Zero-point energy of ⁹Be¹¹⁵In from local energies

The ²Π state of ⁹Be¹¹⁵In, not rotating and with electron spin ignored, is modelled in cm⁻¹ on the whole line by

H = −9.764 d²/dx² + V, V = 2078y² + 560y³ + 100y⁴, y = 1 − e⁻ˣ < 1.

Here x = 2.2(r − 2.605) for a bond length r in Å, and the reduced mass 8.3567 u gives the kinetic coefficient K = 9.764. V was fitted to CCSD(T)/def2-TZVPP energies from 2.24 to 3.30 Å (rms error 3 cm⁻¹ about its unrounded minimum) and made to keep a single well outside that range; the rounded numbers define H.

Enclose the lowest eigenvalue E₀, and test the spectroscopic formulas for ⁹Be¹¹⁵In against it. All claims are about this model, not about experiment.

Bounds, including any figure marked "at least", are rounded outwards (lower ones down, upper ones up). Slacks and percentages come from the printed numbers.

Expanding, V = 2078(x² − 0.7305x³ + 0.2272x⁴ + …). Perturbation theory then gives levels Y₀₀ + ωₑ(v + ½) − ωₑxₑ(v + ½)², with ωₑ = 2√(9.764·2078) = 284.88308, ωₑxₑ = 6.44182 and Dunham's constant Y₀₀ = −0.30783.

A Morse curve D(y − η)² has levels (2v + 1)√(KD)(1 − η) − K(v + ½)². With D = 1314.4 and η = −0.022, V minus that curve is about −0.6362 − 57.83y + 763.6y² + 560y³ + 100y⁴, which is at least −1.71 (lowest at y = 0.036). So

E₀ ≥ √(9.764·1314.4)·1.022 − 9.764/4 − 1.71 ≥ 111.6.

For A = d/dx + W(y), H = K A†A + U with U = V − KW² + K(1 − y)dW/dy, so E₀ ≥ min U. A linear W repeats the Morse comparison. A term wy² in W would cancel the 560y³ at w ≈ 1.98, and keeps U bounded below for |w| < √(100/9.764) = 3.20. Take

W = −0.36436 + 14.518y + 1.963y²,
U ≈ 140.458 − 0.1215y − 4.347y² + 3.475y³ + 62.38y⁴.

U has minima 140.380 at y = −0.202 and 140.380 at y = 0.174, so E₀ ≥ 140.37. That removes 99% of the Morse bound's slack. It is still 0.16 under the best upper bound below, 140.532241. In an uncertified grid solution the discarded K⟨A†A⟩ accounts for 0.00064 cm⁻¹, and the rest is the mean of U above the bound.

From above, take φ = exp(−14.2x − 14.5e⁻ˣ). Integrating by parts, 29⟨yⁿ⁺¹⟩ = (0.6 − n)⟨yⁿ⟩ + n⟨yⁿ⁻¹⟩, so ⟨y⟩ = 0.02069, ⟨y²⟩ = 0.0341974, ⟨y³⟩ = −0.0002240 and ⟨y⁴⟩ = 0.003556. The kinetic energy is 9.764·14.2/2, and

E₀ ≤ ⟨H⟩ ≈ 69.3244 + 71.0622 − 0.1255 + 0.3556, at most 140.617.

The local energy Hφ/φ ≈ 140.7 − 56.63y + 25.12y² + 560y³ + 100y⁴ has variance σ² = 74.020. Also V ≥ 1354(y + 0.063)² − 14.7, which puts E₁ above 330. Temple's inequality, E₀ ≥ ⟨H⟩ − σ²/(E₁ − ⟨H⟩), then lowers ⟨H⟩ by 74.020/(330 − 140.617) ≈ 0.3908, to E₀ ≥ 140.225.

Now multiply φ by a polynomial F(y). Any positive ψ gives Barta's bound E₀ ≥ min Hψ/ψ, which is the factorization with W = −ψ′/ψ; a linear program chooses F for it. Temple's bound uses the F of lowest energy (Ritz's). Each slack is the distance below 140.532241, relative to the anharmonic shift |E₀ − ωₑ/2| = 1.91.

degree ≤ | Barta | slack | Temple | slack | Ritz (upper) | time
0 | −9555.8 | 508000% | 140.225 | 16% | 140.617 | 200 ms
2 | −4201.5 | 227000% | 140.26 | 14% | 140.613 | 400 ms
4 | −1170.0 | 68600% | 140.5239 | 0.44% | 140.5334 | 500 ms
6 | 126.8 | 719% | 140.532224 | 0.00089% | 140.532241 | 700 ms
8 | 140.497 | 1.8% | 140.532234 | 0.00037% | 140.532241 | 2.1 s

Barta's certificate for degree ≤ 6 is F = 1 + 0.13y + 0.28y² + 0.94y³ + 4.46y⁴ + 3.56y⁵ + 0.904y⁶. Its local energy dips to 134.44 at y = −3.859, 131.46 at y = −1.660, 126.87 at y = −0.310 and 128.17 at y = 0.135, while φ has an rms width of 0.18 in y. Sturm's theorem shows that neither F nor (H − 126.8)(Fφ)/φ has a root with y ≤ 1.

Barta's bound passes Temple's for φ alone at degree 8. For ⁹Be¹¹⁵In the best enclosure is 140.532234 ≤ E₀ ≤ 140.532241 cm⁻¹. Hence ωₑ/2 = 142.44 is too high by at least 1.9, ωₑ/2 − ωₑxₑ/4 = 140.831 is too high by at least 0.29 and ωₑ/2 − ωₑxₑ/4 + Y₀₀ = 140.52326 is too low by at least 0.0089.

Gaps and ratios use the printed bounds unless stated. Intermediate decimals and uncertified values are each rounded from full precision. The final lower bound is the table's at degree 8, and the worked certificates are lower rungs.